Bosons with three-body repulsion on the square bilayer at filling 1/2

Each site of the infinite square bilayer (one layer directly above the other) holds any number of bosons, n = b†b. A site has 4 in-plane bonds and 1 interlayer bond.
H = −Σ_in-plane K_ij − 2 Σ_interlayer K_ij + Σ u_i, with K_ij = b_i†b_j + h.c. and u = (3/2)n(n − 1) + 4n(n − 1)(n − 2).
Bound e, the lowest energy per site at mean density ⟨n⟩ = 1/2.

Bounds and percentage ranges are rounded outwards (lower ends down, upper ends up). Gaps and other percentages come from the printed numbers.

Anderson's bound writes H as a sum of overlapping cluster Hamiltonians h, each at least its lowest level. A chemical potential handles the density: replacing u by v = u + 5n shifts e by 2.5. Each h conserves N = Σ n, so small N can be diagonalized (levels at or near the minimum are rounded down, to certified floors). For the tail of large N, h is bounded by a sum of one-site floors, since ±K_ij ≤ n_i + n_j.
An in-plane bond has h = −K₁₂ + (1/6)(v₁ + v₂). On |1, 1⟩, |2, 0⟩ (symmetrized) it is [5/3, −2; −2, 13/6]. For N = 0…2 the lowest levels are 0, −0.1667, −0.099. For whole n the floor is (2/3)n³ − 1.75n² + (11/12)n ≥ 0.3n − 7/15 on each end, so h ≥ 0.3N − 14/15, which is at least −0.0334 from N = 3 on.
An interlayer bond has 2 times the h of an in-plane bond.
So e ≥ −2.5 + 2 × (−0.1667) + 1/2 × (−0.3334) ≥ −3.001.

For the star of bonds around a site, let h be 0.57u + 2.35n at the centre, plus the mean of 0.29u + 1.41n − 2K over its 4 in-plane neighbours, plus 0.14u + 0.78n − K for its interlayer neighbour. For N = 0…6 the lowest levels are 0, −0.257, −0.423, −0.496, −0.476, −0.361, −0.143, and none is below 0.193 from there to N = 11. For whole n the floor is 2.28n³ − 5.985n² + 3.055n ≥ 2n − 3.59 on the centre, 0.29n³ − 0.76125n² + 0.32375n ≥ 2n − 4.0775 on each of 4 tips and 0.56n³ − 1.47n² + 0.69n ≥ 2n − 4.02 on one tip, so h ≥ 2N − 23.92, which is at least 0.08 from N = 12 on. The stars add up to H with u replaced by u + 4.54n, so e ≥ −2.27 − 0.496 ≥ −2.766.

Trial states bound e from above. The best Gutzwiller product of one-site states that was found has probabilities P(0), P(1), … ≈ 0.568, 0.366, 0.065, 0.001, <0.001, … with |⟨b⟩| = 0.69. From its unrounded amplitudes, on-site energy 0.2423 and hopping −2.8612 give e ≤ −2.618. Products of clusters of 2 sites, holding all the interlayer bonds, give −2.631. Those of 4 sites, holding 1/4 of the in-plane bonds and all the interlayer bonds, give −2.635.

In the table, a cluster's bonds first have equal weights within a class, each with its share of its ends. Then each u, n and bond gets its own weight. The chemical potential is optimized for every entry. Sectors up to the listed N are certified one by one, on symmetric states, which hold the lowest level by Perron–Frobenius. A double star is a bond and every bond that touches it. An asterisk means that the tail's floor is reached, so a higher N could do better. Gaps from the reweighted bounds to −2.635 are relative to T = 2.87, the size of the hopping energy in the cluster product.
clusters | sites | N ≤ | states in the largest sector | e ≥ (equal) | e ≥ (reweighted) | gap | seconds
bonds | 2, 2 | 24 | 13 | −3.001 | −3.001 | 13% | 0.1
4-rings | 4, 4 | 6 | 24 | −2.840 | −2.840 | 7.1% | 0.06
stars | 6 | 11 | 448 | −2.767 | −2.766 | 4.6% | 0.4
double stars | 10, 10 | 17 | 124643 | −2.745* | −2.721* | 3.0% | 96

For the double stars, leaving the weights of n, of u or of the bonds unoptimized gives −2.725, −2.726 or −2.727. With all weights free, also making equivalent sites agree on every P(n) up to n = 4 gives −2.719. Thus −2.719 ≤ e ≤ −2.635, and the Gutzwiller bound is too high by 0.59% to 3.6% of T.

With the hopping scaled by s, using reweighted stars:
s | e ≥ | Gutzwiller e ≤ | its largest |⟨b⟩|
1/4 | −0.603 | −0.537 | 0.65
1/2 | −1.308 | −1.208 | 0.68
3/4 | −2.033 | −1.907 | 0.69
5/4 | −3.504 | −3.337 | 0.69
3/2 | −4.244 | −4.060 | 0.70
2 | −5.728 | −5.518 | 0.70
As e is concave in s, the true hopping energy at s = 1 is at least (−5.728 + 2.635)/1 = −3.093 and at most (−2.635 + 0.603)/0.75 < −2.709.